Spin conditions in density-matrix bounds: arsine (AsH₃) with As–H at 1.8 Å, (8e, 7o)

The model geometry is C3v, with these bond lengths in Å: each As–H 1.52. Angle: H1–As–H2 92°. From there As–H1, As–H2 and As–H3 are set to 1.8 Å, the pieces moving rigidly. H is the Coulomb Hamiltonian of 8 electrons in the 7 natural orbitals of a CASSCF/cc-pVDZ solution, averaged equally over ³A′ and ¹A′, with 14 inner orbitals (10 a′, 4 a″) kept full. This finite model is defined by its integrals in double precision, and its lower bounds say nothing about the continuum.

Orbitals (Cs labels; main atomic weights):
1 (a′): mainly s; As 4s 79%, H1 1s 9%
2 (a′): σ(As–H2, As–H3); As 4p 52%, H2/H3 1s 38%
3 (a″): σ(As–H2, As–H3); H2/H3 1s 52%, As 4p 47%
4 (a′): σ(As–H1); As 4p 59%, H1 1s 31%
5 (a′): σ*(As–H1); As 4p 47%, H1 1s 45%
6 (a″): σ*(As–H2, As–H3); As 4p 53%, H2/H3 1s 47%
7 (a′): σ*(As–H2, As–H3); H2/H3 1s 48%, As 4p 37%

The determinant Φ with occupations |2221100⟩ and unpaired spins up lies at −2235.6695 hartree. E is H's lowest triplet eigenvalue, in millihartree (mEh) from there, and −E will be called the correlation energy. How much does each way of imposing the spin tighten the lower bound, and can the bounds order the triplet and the singlet of this H?

Energy bounds are rounded outwards (lower ones down, upper ones up), unless marked ≈. The gaps and percentages that follow come from the printed numbers.

⟨H⟩ is linear in the one- and two-electron density matrices (the moments), so its minimum under conditions that every state obeys is a lower bound, here certified in interval arithmetic. The minimizing moments are called the optimum. With annihilators a, occupations n = a†a and their total N, ⟨B†B⟩ ≥ 0 for any linear combination B of monomials aa (D), a†a† (Q) or a†a (G). For aaa (T1) or a†aa (T2), the three-electron terms cancel in ⟨B†B + BB†⟩ ≥ 0. T2′ is ⟨B†B + CC†⟩ ≥ 0, where C is of type a†aa and B adds single annihilators to it.

Full CI (290 ³A′ functions) gives a state Ψ with the leading weights |2221100⟩ 0.915, |2111111⟩ 0.020, |2201120⟩ 0.011, |2121101⟩ 0.0071, |2021102⟩ 0.0056, |2122001⟩ 0.0055 and occupations 1.987, 1.937, 1.933, 1.008, 0.998, 0.067, 0.069. Ψ proves E ≤ −59.311 and is numerically exact, so a lower bound's gap to that is its own slack. The lowest singlet (¹A′, led by |2222000⟩ 0.907, |2112011⟩ 0.020) is at most −236.192, the lowest quintet (⁵A′, led by |2211110⟩ 0.581, |2121101⟩ 0.357) is at most 167.1 and the lowest septet (⁷A′, led by |2111111⟩ 0.988, |1211111⟩ 0.0067) is at most 389.6.

With only ⟨X(N − 8)⟩ = 0, for X = 1 or a†a, every spin is admitted, so the singlet caps the bound at −236.192. ⟨X(S_z − 1)⟩ = 0 admits every S ≥ 1. ⟨S²⟩ = 2 on spin-averaged moments admits mixtures, such as 5/6 singlet and 1/6 septet (5/6×0 + 1/6×12 = 2). Those trial states give 5/6×(−236.192) + 1/6×389.6 ≈ −131.9, which is below E and caps that bound. One can also fix ⟨S²⟩ together with any S_z of the triplet. In the top component, S_z = 1, which is Ψ's and has 5 ↑ and 3 ↓ electrons, ⟨S₋S₊⟩ = 2 − 1×2 = 0, so ⟨XS₊⟩ = 0 as well.

Lower bounds on E, with gaps over the correlation energy (– was not run):
imposed | moments | DQG | DQG+T1 | DQG+T1+T2′ | seconds | ⟨S²⟩ at DQG
no spin | 365 | −243.5 (311%) | −238.9 (303%) | −236.3 (298%) | 0.2/0.3/1.7 | 0.02
S², averaged | 365 | −163.6 (176%) | −137.7 (132%) | −133.2 (125%) | 0.1/0.2/1.4 | 2.00
S_z = 1 alone | 923 | −66.57 (12%) | −61.89 (4.3%) | – | 0.6/1.4 | 2.01
S², S_z = 0 | 923 | −163.5 (176%) | −137.6 (132%) | – | 0.5/0.9 | 2.00
S², S_z = 1, S₊ | 923 | −66.36 (12%) | −61.83 (4.2%) | −59.441 (0.22%) | 0.6/1.2/8.6 | 2.00

The top component closes 93% of the averaged DQG gap. In a true triplet, the projection theorem gives that component's n↑, n↓ = n/2 ± 1/2 ⟨s·S⟩ for an orbital with occupation n and spin s. At the DQG optima (uncertified):
orbital | n↑, n↓ in Ψ | top component | averaged n | averaged ⟨s·S⟩ | implied n↑, n↓
1 | 0.997, 0.990 | 0.994, 0.983 | 1.980 | 0.009 | 0.995, 0.986
2 | 0.976, 0.961 | 0.974, 0.948 | 1.785 | 0.329 | 1.057, 0.728
3 | 0.968, 0.965 | 0.966, 0.952 | 1.784 | 0.320 | 1.052, 0.732
4 | 0.994, 0.014 | 0.992, 0.041 | 1.782 | 0.352 | 1.067, 0.715
5 | 0.986, 0.012 | 0.969, 0.014 | 0.232 | 0.347 | 0.290, −0.058
6 | 0.036, 0.031 | 0.055, 0.035 | 0.221 | 0.328 | 0.275, −0.054
7 | 0.042, 0.027 | 0.048, 0.028 | 0.216 | 0.317 | 0.267, −0.051
No triplet has n₂↑ = 1.057, n₃↑ = 1.052, n₄↑ = 1.067, n₅↓ = −0.058, n₆↓ = −0.054 or n₇↓ = −0.051.

Even in the top component, the DQG optimum violates T1, for example on orbitals 2, 3 [σ(As–H2, As–H3)] and 7 [σ*(As–H2, As–H3)]. For B = a₇↑a₃↓a₂↓ (braces are anticommutators), {B†, B} = n₂↓n₃↓n₇↑ + (1−n₂↓)(1−n₃↓)(1−n₇↑) = 1 − n₂↓ − n₃↓ − n₇↑ + n₂↓n₃↓ + n₂↓n₇↑ + n₃↓n₇↑ has the mean 0.006 in Ψ, but −0.002 in that optimum. Alone, this inequality gains next to nothing.

There too, the DQG optimum violates T2, for example on orbitals 1 [mainly s], 3 [σ(As–H2, As–H3)], 4 [σ(As–H1)], 5 [σ*(As–H1)] and 6 [σ*(As–H2, As–H3)]. Take B₁ = a†₁↑a₅↓a₄↓, B₂ = a†₆↑a₃↓a₁↓ and B₃ = a†₁↑a₄↓a₁↓, with {B₁†, B₂} = 0.
rounded mean of | Ψ | DQG
{B₁†, B₁} = (1−n₁↑)n₄↓n₅↓ + n₁↑(1−n₄↓)(1−n₅↓) = n₁↑ − n₁↑n₄↓ − n₁↑n₅↓ + n₄↓n₅↓ | 0.9718 | 0.9468
{B₂†, B₂} = n₁↓n₃↓(1−n₆↑) + (1−n₁↓)(1−n₃↓)n₆↑ | 0.9431 | 0.9411
{B₃†, B₃} = (1−n₁↑)n₁↓n₄↓ + n₁↑(1−n₁↓)(1−n₄↓) | 0.0055 | 0.0033
{B₁†, B₃} = −[(1−n₁↑)n₄↓ − n₁↑(1−n₄↓)]a†₅↓a₁↓ = (n₁↑ − n₄↓)a†₅↓a₁↓ | 0.0590 | 0.0550
{B₂†, B₃} = [n₁↓ + (1−n₁↓)]a†₁↑a†₃↓a₆↑a₄↓ = a†₁↑a†₃↓a₆↑a₄↓ | −0.0135 | −0.0240
For B = 2B₁ − B₂ − 29B₃, the last column gives ⟨B†B + BB†⟩ = 4×0.9468 + 0.9411 + 841×0.0033 − 116×0.0550 − 58×0.0240 = −0.2684, against 1.8288 in Ψ. Alone, this 3×3 block gains next to nothing.

With averaged moments, the DQG optimum violates T1, for example on orbitals 2, 3 [σ(As–H2, As–H3)] and 7 [σ*(As–H2, As–H3)]. Take B₁ = a₇↑a₃↓a₃↑ and B₂ = a₇↑a₂↓a₂↑.
rounded mean of | averaged Ψ | DQG
{B₁†, B₁} = n₃↑n₃↓n₇↑ + (1−n₃↑)(1−n₃↓)(1−n₇↑) = 1 − n₃↑ − n₃↓ − n₇↑ + n₃↑n₃↓ + n₃↑n₇↑ + n₃↓n₇↑ | 0.028 | 0.003
{B₂†, B₂} = n₂↑n₂↓n₇↑ + (1−n₂↑)(1−n₂↓)(1−n₇↑) | 0.013 | −0.002
{B₁†, B₂} = [n₇↑ + (1−n₇↑)]a†₃↑a†₃↓a₂↓a₂↑ = a†₃↑a†₃↓a₂↓a₂↑ | 0.012 | 0.021
The last column's −0.002 for B₂ is already impossible, and the cross term makes it worse. For B = B₁ − B₂, ⟨B†B + BB†⟩ = 0.003 − 0.002 − 2×0.021 = −0.041, against 0.017 in the averaged Ψ.

The singlet is bounded with averaged moments and ⟨S²⟩ = 0. With the top component's bounds and the two trial energies, that encloses its height above the triplet.
conditions | singlet ≥ | at least | at most
DQG | −242.92 | −242.92 − (−59.311) = −183.609 | −236.192 − (−66.36) = −169.832
DQG+T1 | −238.71 | −238.71 − (−59.311) = −179.399 | −236.192 − (−61.83) = −174.362
DQG+T1+T2′ | −236.275 | −236.275 − (−59.311) = −176.964 | −236.192 − (−59.441) = −176.751
DQG proves that the singlet is the lower of the two in these orbitals, and the last rung pins the splitting to a width of 0.213, or 0.12% of the trial energies' difference.